The spinless Salpeter equation for a particle of mass 1 in a harmonic trap with a Gaussian dimple

In the continuum in three dimensions (ħ = c = 1), H = √(p² + 1) + V(r), with V = r²/2 − 20e^(−8r²). Bound the lowest level E for ℓ = 0, 1 and 3. Gaps are relative to the kinetic energy, without the rest mass.

Bounds are rounded outwards (lower ones down, upper ones up). Gaps and other percentages come from the printed numbers.

Two local substitutes for the root give lower bounds. One is Herbst's inequality, which in the sector ℓ is |p| ≥ C/r with C = 2Γ(ℓ/2 + 1)²/Γ(ℓ/2 + ½)². It's applied after √(p² + 1) ≥ s|p| + √(1 − s²) for any s in [0, 1]. The other uses that the square root is operator monotone: for any φ(r), 1 + p² ≥ M = 1 + φ′ + (2ℓ + 2)φ/r − φ², so H ≥ V + √M if M ≥ 0. From above, the root lies below each tangent (1 + p² + μ²)/(2μ), which gives a Schrödinger operator, and Ritz's method can take it exactly in momentum space. All bounds are proved in interval arithmetic. Brackets show the gap to the best bound on the other side.

For ℓ = 0, where the kinetic energy is about 6.30 (uncertified):
- With C = 2/π and s = 0.98, V + 0.98C/r ≥ −12.664, with its minimum at r ≈ 0.13, and the mass adds about 0.199, so E ≥ −12.47 (69%).
- φ = 1.59r/(0.04 + r²) gives M = 1 + 4.77/(0.04 + r²) − 5.7081r²/(0.04 + r²)² and E ≥ −10.06 (31%), tightest at r ≈ 0.14.
- The best φ solves a Klein–Gordon problem: a validated node count shows 1 + p² ≥ max(−9.19 − V, 0)², so E ≥ −9.19 (17%).
- The nonrelativistic tangent μ = 1 adds 1 to the level of p²/2 + V, at most −1.468, so E ≤ −0.46 (139%).
- The tangent μ = 7.7 adds about 3.915 to the level of p²/15.4 + V, at most −11.321, so E ≤ −7.40 (28%).
- The radial function e^(−8.5r) has ⟨V⟩ ≈ −15.195 and ⟨p²⟩ = 72.25, so Jensen's inequality would put its kinetic term below 8.559. Its momentum density, ∝ p²/(p² + 72.25)⁴, gives about 7.311, so E ≤ −7.88 (21%).
- Polynomials of 4, 6 and 8 terms times e^(−12r) give E ≤ −8.0972, −8.1105 and −8.1112 (1.6 s).
So −9.19 ≤ E ≤ −8.1112, a gap of 17%. The last Ritz step gained under 0.1% of that.

For ℓ = 1, where the kinetic energy is about 8.88 (uncertified):
- With C = π/2 and s = 1, V + C/r ≥ −6.703, with its minimum at r ≈ 0.19, so E ≥ −6.71 (39%).
- φ = 3.5r/(0.04 + r²) gives M = 1 + 17.5/(0.04 + r²) − 19.25r²/(0.04 + r²)² and E ≥ −4.63 (15%), tightest at r ≈ 0.22.
- The best φ gives E ≥ −3.68 (4.5%).
- The nonrelativistic tangent μ = 1 adds 1 to the level of p²/2 + V, at most 2.362, so E ≤ 3.37 (79%).
- The tangent μ = 10.3 adds about 5.199 to the level of p²/20.6 + V, at most −7.844, so E ≤ −2.64 (12%).
- The radial function r e^(−11r) has ⟨V⟩ ≈ −13.151 and ⟨p²⟩ = 121, so Jensen's inequality would put its kinetic term below 11.046. Its momentum density, ∝ p⁴/(p² + 121)⁶, gives about 10.021, so E ≤ −3.13 (6.2%).
- Polynomials of 4, 6 and 8 terms times r e^(−15r) give E ≤ −3.2650, −3.2788 and −3.2795 (1.7 s).
So −3.68 ≤ E ≤ −3.2795, a gap of 4.5%. The last Ritz step gained 0.17% of that.

For ℓ = 3, where the kinetic energy is about 9.67 (uncertified):
- With C = 9π/8 and s = 1, V + C/r ≥ 1.964, with its minimum at r ≈ 0.27, so E ≥ 1.96 (21%).
- φ = 15.7e^(−r) gives M = 1 + 125.6e^(−r)/r − 15.7e^(−r) − 246.49e^(−2r) and E ≥ 3.02 (10%), tightest at r ≈ 0.27 and 1.3.
- φ = 15e^(−r) − 569r e^(−20r) gives M = 1 + 120e^(−r)/r − 15e^(−r) − 225e^(−2r) − 5121e^(−20r) + 11380r e^(−20r) + 17070r e^(−21r) − 323761r²e^(−40r) and E ≥ 3.14 (8.7%), tightest at r ≈ 0.068, 0.26 and 1.3.
- The best φ gives E ≥ 3.88 (1.1%).
- The nonrelativistic tangent μ = 1 adds 1 to the level of p²/2 + V, at most 4.499, so E ≤ 5.50 (17%).
- The tangent μ = 12 adds about 6.042 to the level of p²/24 + V, at most −1.414, so E ≤ 4.63 (7.8%).
- The radial function r³ e^(−13r) has ⟨V⟩ ≈ −8.270 and ⟨p²⟩ = 169, so Jensen's inequality would put its kinetic term below 13.039. Its momentum density, ∝ p⁸/(p² + 169)¹⁰, gives about 12.344, so E ≤ 4.08 (2.1%).
- Polynomials of 4, 6 and 8 terms times r³ e^(−12r) give E ≤ 4.0075, 3.9928 and 3.9858 (1.8 s).
So 3.88 ≤ E ≤ 3.9858, a gap of 1.1%. The last Ritz step gained 6.6% of that.

The step from ℓ = 0 to ℓ = 1 is therefore between 4.4 and 6.0.